O(3) quantum rotors on the body-centred tetragonal lattice

Each site of the infinite body-centred tetragonal lattice (square layers, each site above the centre of a square) has a unit vector n with 3 components, whose squared angular momentum L² has levels l(l + 1). A site has 4 in-plane bonds and 8 interlayer bonds.
H = ½ Σ L_i² − (1/3) Σ_in-plane n_i·n_j − Σ_interlayer n_i·n_j.
Bound the ground-state energy per site, e.

Bounds are rounded outwards (lower ones down, upper ones up). Gaps come from the printed bounds.

Write the coupling as −(14/3)n·γn, where the matrix γ has 1/28 on in-plane bonds and 3/28 on interlayer bonds. Then −1 ≤ γ ≤ 1, and dropping L² gives e ≥ −14/3. Next give each bond the share |γ_ij| of its ends' kinetic energy. Its ground state is rotation invariant, and there it is |γ_ij| times the pendulum L² − (28/3) cos θ, with cos θ = n_i·n_j, which is tridiagonal on the zonal harmonics C_l, since cos θ C_l = ((l + 1)C_(l+1) + l C_(l−1))/(2l + 1). Its off-diagonal entries are negative, so putting any positive numbers in place of the C_l bounds it by the least ratio of a row's value to its C_l. Successive ratios C_l/C_(l−1) = 0.593, 0.367, 0.241, 0.168, 0.14, 1, 1, … give at least −5.536. The shares add up to ½ per site, so e ≥ −2.768.

Completing a square gives L_i² ≥ div F_i − F_i² for any tangent field F_i. For a matrix B = b(γ), let F_i be the part of (Bn)_i tangent to the sphere, and s = n_i·(Bn)_i. Then L_i² ≥ 2(B_ii − s) + s² − (Bn)_i², and s² − 2s ≥ −1. What is left of H is a quadratic form in unit vectors, which its extreme eigenvalue bounds, so
e ≥ tr b − 1/2 − ½ max(b² + (28/3)γ),
with the trace taken per site and the maximum over −1 ≤ γ ≤ 1. Closed walks, with steps u = 1/28 and v = 3/28, give tr γ² = 4u² + 8v² = 19/196, tr γ³ = 48uv² = 27/1372, tr γ⁴ = 36u⁴ + 288u²v² + 216v⁴ ≈ 0.0327, tr γ⁵ = 1440u³v² + 2880uv⁴ ≈ 0.0143 and tr γ⁶ = 400u⁶ + 7200u⁴v² + 26640u²v⁴ + 8000v⁶ ≈ 0.0167, while tr γ = 0.
b = 2.45 − 1.9γ has tr b = 2.45 and b² + (28/3)γ = 6.0025 + (7/300)γ + 3.61γ² ≤ 9.636, so e ≥ −2.868.
b = 3.05 − 1.69γ − 1.23γ² has tr b ≈ 2.93077 and b² + (28/3)γ = 9.3025 − (2927/3000)γ − 4.6469γ² + 4.1574γ³ + 1.5129γ⁴ ≤ 9.351, so e ≥ −2.245.
b = 3.05 − 1.56γ − 0.86γ² − 0.57γ³ has tr b ≈ 2.95542 and b² + (28/3)γ = 9.3025 − (137/750)γ − 2.8124γ² − 0.7938γ³ + 2.518γ⁴ + 0.9804γ⁵ + 0.3249γ⁶ ≤ 9.337, so e ≥ −2.214.
The spherical model's b = √(28/3 − (28/3)γ) has tr b ≥ 3.0057 by Gauss quadrature, so e ≥ −2.161, which is the spin-wave energy less 1/2.

From above, independent rotors with |ψ|² = exp(κ cos θ) have ⟨cos θ⟩ = m(κ) = coth κ − 1/κ and energy ¼κm − (14/3)m². At κ = 5.6, m = 0.821456 and e ≤ −1.998. The bound from a Jastrow state, |ψ|² = exp(−0.46 × potential energy), is only −0.267.

The table collects the lower bounds, by the degree of b. Gaps to −1.998 are relative to the best trial state's |e|, 1.998.
method | e ≥ | gap | seconds
single bonds | −2.768 | 39% | –
degree 1 | −2.868 | 44% | 0.003
degree 2 | −2.245 | 12% | 0.005
degree 3 | −2.214 | 11% | 0.007
degree 5 | −2.173 | 8.8% | 0.02
degree 8 | −2.164 | 8.3% | 0.04
square root | −2.161 | 8.2% | 0.1
So −2.161 ≤ e ≤ −1.998. Second-order perturbation theory gives −(2 × 1/9 + 4 × 1)/6 ≈ −0.704, above a trial state. Spin waves give −14/3 + 3.006 ≈ −1.66, above a trial state.

With the coupling scaled, and the better lower bound's gap relative to the size of the upper bound:
factor | e ≥ (bonds) | e ≥ (square root) | e ≤ | state | gap
1/8 | −0.1057 | −0.0207 | −0.0101 | Jastrow | 105%
1/4 | −0.363 | −0.164 | −0.068 | product | 141%
1/2 | −1.071 | −0.708 | −0.570 | product | 24%
2 | −6.542 | −5.583 | −5.395 | product | 3.5%
4 | −14.612 | −13.156 | −12.935 | product | 1.7%
16 | −66.36 | −63.15 | −62.82 | product | 0.53%